Bose–Hubbard model on the four-dimensional hypercubic lattice at fixed chemical potential: moment bootstrap

Each site of the infinite four-dimensional hypercubic lattice holds any number of bosons, n = b†b. A site has 8 neighbours.
H = −Σ_⟨ij⟩ (b_i†b_j + h.c.) + 20 Σ n_i(n_i − 1) − 7 Σ n_i.
Bound e, the lowest energy per site over all particle numbers.

Bounds and proved ranges are rounded outwards (lower ends down, upper ends up). Gaps come from the rounded bounds.

For a first lower bound, dropping (b_i − b_j)†(b_i − b_j) ≥ 0 from every bond leaves 20n(n − 1) − 15n on each site. For n = 0, 1, 2, … this convex function starts 0, −15, 10, 75, so e ≥ −15.

Trial states give the upper bounds −7.60 from a mean-field product with ⟨n⟩ = 0.86 and |⟨b⟩| = 0.58; −7.64 from a product of clusters of 4 sites.

The bootstrap works with the moments of a large periodic lattice's ground state, which stays a ground state when averaged over the space group, complex conjugation and the global phase. Let 1 be a neighbour of site 0, and average over the choices. Then
e = −7⟨n⟩ + 20⟨b†²b²⟩ − 8⟨b₀†b₁⟩.
Minimizing this under constraints that the ground state obeys gives a lower bound. For any operators O, the matrix ⟨O†O′⟩ is positive (positivity), and ⟨[H, O]⟩ = 0 (stationarity). As no O can lower the energy, the matrix G(O, O′) = ½⟨O†[H, O′] + O′†[H, O]⟩ is positive too (stability). For example,
G(b, b) = 7⟨n⟩ − 40⟨b†²b²⟩ + 8⟨b₀†b₁⟩
G(b†, b†) = −7 + 73⟨n⟩ + 40⟨b†²b²⟩ − 8⟨b₀†b₁⟩
G(n, n) = 8⟨b₀†b₁⟩
G(b², b²) = −26⟨b†²b²⟩ − 80⟨b†³b³⟩ + 16⟨b₀†²b₀b₁⟩
G(b†b², b†b²) = −33⟨b†²b²⟩ − 113⟨b†³b³⟩ − 40⟨b†⁴b⁴⟩ + 16⟨b₀†²b₀b₁⟩ + 8⟨b₀†³b₀²b₁⟩
G(b†², b†²) = 52 + 584⟨n⟩ + 506⟨b†²b²⟩ + 80⟨b†³b³⟩ − 32⟨b₀†b₁⟩ − 16⟨b₀†²b₀b₁⟩
G(b, b†b²) = −33⟨b†²b²⟩ − 40⟨b†³b³⟩ + 8⟨b₀†²b₀b₁⟩

The first rung is positivity for the operators 1, b₀², b₀³, and b, b† and n on site 0 and its 8 neighbours. Later rungs add stationarity and stability, which grow with the moments in use, and these groups of operators with their adjoints (not counting any that the first rung has):
hops (16 operators): b_i†b_j, n_j on bonds at site 0
cubics (82 operators): b_i, n_i b_i, n_i b_j, b_i†b_j² on the hops' bonds
pairs (33 operators): b_i², b_i b_j there
quartics (49 operators): b_i†²b_i², b_i†²b_i b_j, n_i n_j there
integers: ⟨O†(n₀ − m)(n₀ − m − 1)O′⟩ is positive, for m = 0…3 and O of degree 2 or less
Each dual certificate is checked in interval arithmetic. Its residual is controlled by a priori bounds ⟨b†ᵏbᵏ⟩ ≤ 1.4, 0.52, 0.20, 0.099, … for k = 1, 2, …, which follow from G(bᵏ, bᵏ) ≥ 0.

Each row keeps the earlier constraints. Where there was a choice, the first column shows the gap that each candidate would leave, and the best was taken. Gaps to −7.64 are relative to the size of the best trial state's hopping energy, which is 2.67.
gap if added | added | moments | largest matrix | e ≥ | gap | seconds (other candidates excluded)
– | first rung | 9 | 10 | −15.01 | 276% | 0.03
– | stationarity and stability | 15 | 10 | −15.01 | 276% | 0.03
hops 88%, cubics 36%, pairs 273%, quartics 264%, integers 275%* | cubics | 57 | 50 | −8.60 | 36% | 0.2
hops 32%, pairs 33%, quartics 33%, integers 29% | integers | 86 | 50 | −8.41 | 29% | 0.2
hops 27%, pairs 28%, quartics 27% | hops | 114 | 50 | −8.37 | 27% | 0.7
pairs 27%*, quartics 23% | quartics | 355 | 75 | −8.26 | 23% | 3
– | pairs | 355 | 75 | −8.24 | 22% | 3
The last rung has 25 stationarity equations. Its gap is 67% without stability, 27% without cubics, 27%* without quartics, 27% without hops, 25% without integers, 23% without pairs and 23% without stationarity. An asterisk means that the solver stalled short of the optimum, and the entry is the best that was certified with those constraints or some of them.

Some optimal moments of the first and last rungs follow. They are uncertified, and quantities at an optimum use their unrounded values. Extremizing a moment on the last rung, with the energy held below the best trial state's, proves a range for it. A dash marks a first-rung moment that isn't in e.
moment | first rung | last rung | proved range
⟨n⟩ | 1.00 | 0.91 | 0.77 to 1.01
⟨b†²b²⟩ | 0.000 | 0.068 | 0.020 to 0.083
⟨b₀†b₁⟩ | 1.00 | 0.40 | 0.15 to 0.45
⟨n₀n₁⟩ | – | 0.81 | 0.54 to 1.01
⟨b†³b³⟩ | – | 0.0018 | −0.0001 to 0.0035
At the last optimum, G(b, b†b²)² ≤ G(b, b) G(b†b², b†b²) reads 0.960² ≤ 6.87 × 0.334. The bounds leave open whether the density is exactly 1. Maximizing e under the same constraints, with no trial state, gives e ≤ −6.83. In all, −8.24 ≤ e ≤ −7.64. Fitted to the last rung's moments, the operator A ≈ b₀ + 5.58n₀b₀ − 0.31 Σ_j b_j + 0.042n₀ Σ_j b_j − 0.26 Σ_j n_j b_j has ⟨A†A⟩ = 0.0096 before rounding, against 0.91 for its first term alone, so its square is a nearly tight constraint.

With stationarity, stability, cubics, integers and hops added, at other chemical potentials (leaving out −27, where the solver stalled):
coefficient of Σ n | e ≥ | trial state's e | ⟨n⟩
3 | −1.33 | −1.02 | 0.27 to 0.59
−17 | −18.08 | −17.38 | 0.92 to 1.09